Slowest relaxation of collisions that conserve two charges

N particles react by
A + C ⇌ 2B, k = 2 forward, 3 back
A + E ⇌ B + D, k = 2 forward, 1 back
B + E ⇌ C + D, k = 3 forward, 1 back
at rates k·nn′/N, or k·n(n − 1)/N for like reactants. Bound the master equation's least nonzero decay rate Δ, over all compositions, as N → ∞.

All bounds are rounded outwards (lower ones down, upper ones up). The percentage width comes from the printed bounds.

Write dp/dt = −Hp/N. Detailed balance holds at A:B:C:D:E = 3:2:2:3:1, so H is similar to a sum of positive terms hᵢⱼ, one for each pair of particles. It conserves n(B) + 2n(C) − n(D) and n(B) + 2n(C) + n(E). Two particles: H = [[2,−6], [−2,6]] on AC,BB; H = [[2,−1], [−2,1]] on AE,BD; H = [[3,−1], [−3,1]] on BE,CD; and H = 0 on any other pair. So a pair term has norm 8.

Upper bounds. The fractions obey a′ = −2ac − 2ae + 3b² + bd, b′ = 4ac + 2ae − 6b² − bd − 3be + cd, c′ = −2ac + 3b² + 3be − cd, d′ = 2ae − bd + 3be − cd, e′ = −2ae + bd − 3be + cd. Near an equilibrium, linear observables are eigenfunctions up to an error of order 1/√N, so each nonzero eigenvalue x of the linearized dynamics is at least Δ. Among the species present, its matrix is minus the Jacobian. For absent species it is instead minus the rate matrix of one such particle in that background, which counts as lost when a reaction leaves two of them. A search for equilibria with low x gave these examples. By composition A:B:C:D:E,
0:0:1:0:0 has [[2,0,0,0,0], [0,0,0,0,0], [0,0,0,0,0], [0,0,0,1,0], [0,0,0,0,0]], x³(x − 1)(x − 2) = 0, so Δ ≤ 1.
0:0:0:1:0 has [[0,0,0,0,0], [0,1,0,0,0], [0,0,1,0,0], [0,0,0,0,0], [0,0,0,0,0]], x³(x − 1)² = 0, so Δ ≤ 1.
1:0:0:6:0 has [[0,0,0,0,0], [0,6,0,0,−2], [0,0,8,0,0], [0,0,0,0,0], [0,−6,0,0,2]]/7, x³(7x − 8)² = 0, so Δ ≤ 8/7.
0:0:12:0:1 has [[26,0,0,0,0], [0,3,0,−12,0], [0,0,0,0,0], [0,−3,0,12,0], [0,0,0,0,0]]/13, x³(13x − 15)(x − 2) = 0, so Δ ≤ 15/13.
0:0:0:9:2 has [[4,−9,0,0,0], [−4,15,−9,0,0], [0,−6,9,0,0], [0,0,0,0,0], [0,0,0,0,0]]/11, x³(121x² − 308x + 141) = 0, so Δ ≤ (14 − √55)/11 ≤ 0.5986.
27:6:2:162:18 has [[40,−198,54,−6,54], [−44,288,−270,4,−36], [4,−90,216,2,−18], [−36,108,162,8,−72], [36,−108,−162,−8,72]]/215, x³(9245x² − 26832x + 16588) = 0, so Δ ≤ 0.8930.

Lower bounds. H² sums products of pair terms that coincide (≥ 0), share one particle (T) or are disjoint (R ≥ 0). If T + tR ≥ κH for n particles and some fixed t, averaging over the n-subsets of N particles gives T + tR(n − 3)/(N − 3) ≥ κH(N − 2)/(n − 2). For large N the left side is at most H², so Δ ≥ κ/(n − 2). For n = 3, κ is the least generalized eigenvalue away from the zero mode. On the classes of connected states on which H acts, leaving out repeated spectra:
AAC,ABB: H = [[4,−6], [−4,6]], T = [[8,−12], [−8,12]], κ = 2
ABC,BBB: H = [[2,−18], [−2,18]], T = [[24,−216], [−24,216]], κ = 12
ABE,ACD,BBD: H = [[5,−1,−2], [−3,3,−6], [−2,−2,8]], T = [[14,0,−14], [0,4,−12], [−14,−4,26]], (6κ − 7)(κ − 4) = 0, κ = 7/6
ACE,BBE,BCD: H = [[4,−6,−1], [−2,12,−1], [−2,−6,2]], T = [[8,−42,3], [−14,90,−8], [6,−48,5]], 3κ² − 24κ + 11 = 0, κ = (12 − √111)/3
ADE,BDD: H = [[2,−2], [−2,2]], T = [[2,−2], [−2,2]], κ = 1
AEE,BDE,CDD: H = [[4,−1,0], [−4,4,−2], [0,−3,2]], T = [[8,−5,2], [−20,11,−4], [12,−6,2]], κ² − 3κ − 1 = 0, κ = (3 − √13)/2
BEE,CDE: H = [[6,−1], [−6,1]], T = [[18,−3], [−18,3]], κ = 3
That proves nothing.
For n = 4, t = 1, κ is the least generalized eigenvalue away from the zero mode. On the worst classes of connected states on which H acts, leaving out repeated spectra:
AABE,AACD,ABBD: H = [[7,−1,−2], [−3,5,−6], [−4,−4,8]], T + R = [[36,0,−18], [0,16,−24], [−36,−16,42]], 8κ² − 73κ + 144 = 0, κ = (73 − √721)/16
AACE,ABBE,ABCD,BBBD: H = [[8,−6,−1,0], [−4,14,−1,−3], [−4,−6,4,−18], [0,−2,−2,21]], T + R = [[48,−78,−3,36], [−52,154,−4,−78], [−12,−24,39,−288], [16,−52,−32,330]], 25κ³ − 746κ² + 6381κ − 14058 = 0, κ = 3.402
AADE,ABDD: H = [[4,−2], [−4,2]], T + R = [[12,−6], [−12,6]], κ = 3
AAEE,ABDE,ACDD,BBDD: H = [[8,−1,0,0], [−8,6,−2,−4], [0,−3,4,−6], [0,−2,−2,10]], T + R = [[48,−11,2,4], [−88,37,−4,−40], [24,−6,10,−24], [16,−20,−8,60]], 7κ³ − 103κ² + 433κ − 454 = 0, κ = 1.576
ABCE,ACCD,BBBE,BBCD: H = [[7,−2,−18,−2], [−3,6,0,−6], [−2,0,27,−1], [−2,−4,−9,9]], T + R = [[61,−10,−450,4], [−15,26,108,−36], [−50,8,594,−28], [4,−24,−252,60]], 21κ³ − 658κ² + 4631κ − 8980 = 0, κ = 3.418
ABEE,ACDE,BBDE,BCDD: H = [[10,−1,−2,0], [−6,5,−6,−2], [−4,−2,14,−2], [0,−2,−6,4]], T + R = [[78,−7,−36,6], [−42,21,−42,0], [−72,−14,150,−24], [36,0,−72,18]], 17κ³ − 336κ² + 1824κ − 2457 = 0, κ = 2.025
ACCE,BBCE,BCCD: H = [[6,−6,−1], [−4,12,−2], [−2,−6,3]], T + R = [[24,−54,6], [−36,108,−18], [12,−54,12]], (2κ − 3)(κ − 9) = 0, κ = 3/2
ACEE,BBEE,BCDE,CCDD: H = [[6,−6,−1,0], [−2,18,−1,0], [−4,−12,5,−4], [0,0,−3,4]], T + R = [[24,−84,−2,4], [−28,252,−17,4], [−8,−204,34,−20], [12,36,−15,12]], 4κ³ − 79κ² + 331κ − 216 = 0, κ = 0.7986
ADDE,BDDD: H = [[2,−3], [−2,3]], T + R = [[4,−6], [−4,6]], κ = 2
ADEE,BDDE,CDDD: H = [[4,−2,0], [−4,5,−3], [0,−3,3]], T + R = [[12,−12,6], [−24,24,−12], [12,−12,6]], κ(κ − 5) = 0, κ = 0
AEEE,BDEE,CDDE: H = [[6,−1,0], [−6,7,−2], [0,−6,2]], T + R = [[24,−10,2], [−60,40,−10], [36,−30,8]], κ² − 8κ + 10 = 0, κ = 4 − √6
That proves nothing.

Lower bounds on Δ as n grows. Knabe's version uses only the n-particle gap ε and the pair term's norm, and the other columns are κ/(n − 2):
n | largest matrix | gap ε of H ≥ | Knabe (ε − 8)/(n − 2) | t = 0 | t = 1 | t = 100 | seconds
3 | 3 | 3.267 | none | fails (≈ −0.30) | fails (≈ −0.30) | fails (≈ −0.30) | 0.03
4 | 4 | 3.55 | none | none | none | none | 0.05
5 | 6 | 4 | none | 0.152 | 0.152 | 0.152 | 0.2
7 | 9 | 5.127 | none | 0.318 | 0.318 | 0.318 | 0.5
10 | 16 | 7 | none | 0.439 | 0.439 | 0.439 | 1
15 | 31 | 10 | 2/13 | 0.501 | 0.501 | 0.501 | 3

So 0.501 ≤ Δ ≤ 0.5986, a width of 16% of the upper bound. A worst state (uncertified) at n = 15, t = 100 has mean composition 2:1:4:82:11%, against 0:0:0:82:18% for the best equilibrium above.